Temple's bound for Be₂He₂H₂¹³⁺ as a piece of the body-centred cubic lattice

Nuclei 1–6, of charges 1, 2, 2, 1, 4, 4, are fixed at (0,1,0), (1,0,1), (1,2,1), (2,1,0), (3,0,1) and (3,2,1), in units of 1.2/√3. An electron in ℝ³, at distances r₁, …, r₆ from them, has H = −½Δ − 1/r₁ − 2/r₂ − 2/r₃ − 1/r₄ − 4/r₅ − 4/r₆ in atomic units. We enclose its ground energy E from a trial function's mean ⟨H⟩ and variance σ².

Bounds are rounded outwards (lower ones down, upper ones up), and gaps come from the printed numbers. Each basis's ⟨H⟩ and Eckart's numerator are rounded up, and ρ and Eckart's denominator down.

The point group Cs makes the sites within {2,3} and {5,6} equivalent. The distances, which the sums use unrounded, are
site | to 1 | to 2 | to 3 | to 4 | to 5 | to 6 | others' charge/distance, summed | ⟨H⟩ in its 1s orbital
1 | 0 | 1.2 | 1.2 | 1.39 | 2.30 | 2.30 | 7.54 | −7.15
2 | 1.2 | 0 | 1.39 | 1.2 | 1.39 | 1.96 | 8.04 | −9.92
4 | 1.39 | 1.2 | 1.2 | 0 | 1.2 | 1.2 | 10.7 | −9.12
5 | 2.30 | 1.39 | 1.96 | 1.2 | 0 | 1.39 | 6.62 | −14.6

The ground state has no node, so the group leaves it unchanged, and all trial functions below are invariant too. If ρ is at most the next level of that symmetry, then ⟨(H−E)(H−ρ)⟩ ≥ 0, so E ≥ ⟨H⟩ − σ²/(ρ − ⟨H⟩) once ⟨H⟩ < ρ. Birman–Schwinger with N Sturmian shells on each of the 6 sites and a bounded tail certifies these floors under the first three such levels:
N | lowest | second | third | time
2 | −26.9 | −18.1 | −14.9 | 40 ms
4 | −18.3 | −11.8 | −10.4 | 60 ms
6 | −16.1 | −11.3 | −9.48 | 0.2 s
8 | −15.5 | −11.2 | −9.31 | 0.6 s
10 | −15.25 | −11.07 | −9.264 | 2.5 s
So take ρ = −11.1.

As a first trial function u, add up
3e^(−1.5rᵢ²) + 10e^(−12rᵢ²) for i = 5,6.
With T = −½Δ and V = T − H, normalized u has ⟨T⟩ = 5.54, ⟨V⟩ = 19.91, ‖Tu‖² = 117.2, 2⟨Tu,Vu⟩ = 393.0 and ⟨V²⟩ = 549.1. So ⟨H⟩ is in [−14.37, −14.36] and σ² = ‖Hu‖² − ⟨H⟩² ≈ 117.2 − 393.0 + 549.1 − 206.4, from unrounded integrals, is at most 67.0, which gives E ≥ −14.37 − 67.0/3.26 ≥ −35.0.

Now give each site Gaussians with exponents 0.3×2.5ʲ, j = 0–31 for s, 1–10 for p, 1–6 for d and 2–4 for f, and keep their combinations of that symmetry; the interval integrals take 27 s. Temple uses the Ritz vector, and Lehmann's bound is Temple's maximized over the basis, which grows in j or in angular momentum, whichever gives the smaller σ². The split is the percentage of σ² within 0.03 of a site, from 0.03 to 0.3, and beyond 0.3 (uncertified).
basis | size | ⟨H⟩ | σ² ≤ | split | Temple | Lehmann | its gap/(−E)
s, j≤3 | 16 | −14.03 | 54.3 | 34/55/11 | −32.6 | −24.5 | 70%
s, j≤6 | 28 | −14.85 | 47.5 | 83/15/2 | −27.6 | −21.4 | 44%
s, j≤10 | 44 | −14.87 | 10.7 | 89/2/9 | −17.8 | −17.2 | 16%
s, j≤15 | 64 | −14.879 | 2.16 | 49/7/44 | −15.46 | −15.40 | 3.5%
sp, j≤15 | 164 | −14.998 | 1.07 | 90/1/9 | −15.28 | −15.25 | 1.7%
sp, j≤20 | 184 | −14.9982 | 0.205 | 48/3/49 | −15.051 | −15.047 | 0.33%
spd, j≤20 | 280 | −15.0045 | 0.110 | 89/1/10 | −15.033 | −15.031 | 0.18%
spd, j≤25 | 300 | −15.00454 | 0.0226 | 45/6/49 | −15.0104 | −15.0096 | 0.034%
spdf, j≤25 | 366 | −15.00487 | 0.0124 | 80/4/16 | −15.0081 | −15.0079 | 0.020%
spdf, j≤31 | 390 | −15.004876 | 0.00312 | 23/14/63 | −15.00568 | −15.00551 | 0.0042%
In the last row Temple's bound is 0.00312/3.90 ≈ 0.00080 under ⟨H⟩, and beats the Sturmian floor −15.25.

Raising the top exponent from 279397 to 2.7×10⁷ divides σ² by 5.2 and lifts Temple's bound by 0.23, while the unrounded ⟨H⟩ moves by 1×10⁻⁷. A missing cusp costs variance in proportion to (charge × ψ)² at the site. The best ψ has |ψ| = 0.0039 at {1}, |ψ| = 0.065 at {2,3}, |ψ| = 0.15 at {4} and |ψ| = 3.0 at {5,6}, which, counting every site, predicts shares of <1%, <1%, <1% and 100%; within 0.03 of the sites, the row sp, j≤15 has <1%, <1%, <1% and 100%. In the row s, j≤6, Lehmann's vector cuts Temple's error, measured from −15.004876, 2.0-fold although only 62% of it is the wanted state; 28% is the last row's second Ritz state, at −11.0.

Leaving out some of the 390 functions moves the two unrounded bounds as follows:
left out | ⟨H⟩ rises by | Lehmann falls by
j>10 | 0.00012 | 0.82
exponents up to 0.75 | 0.00033 | 0.00097
p | 0.017 | 0.055
d | 0.0043 | 0.012
f | 0.00033 | 0.0017
those on {1} | 2.3×10⁻⁶ | 1.6×10⁻⁵
those on {2,3} | 0.00077 | 0.00076
those on {4} | 0.00058 | 0.0025
those on {5,6} | 2.0 | 1.7

The second level's floor from N = 2, −18.1, is under E itself and can't serve as ρ. With ρ = −11.8 from N = 4, Temple's last gap would be 0.00097 in place of 0.00080. Ignoring symmetry, ρ couldn't exceed the first excited level, about −14.426 (uncertified), which would widen the gap at least 6.7-fold. Lehmann's method with two levels under ρ = −9.27 gives E ≥ −15.00531. Its floor for the second level of this symmetry, with the second Ritz value, puts that level in [−11.01224, −11.01140], which is [3.9926, 3.9940] above E. By Eckart's inequality, at most (⟨H⟩ − E)/(ρ − E) ≤ 0.00044/3.90 ≤ 0.00012 of the last Ritz vector's squared norm lies outside the true state. Altogether −15.00531 ≤ E ≤ −15.004876.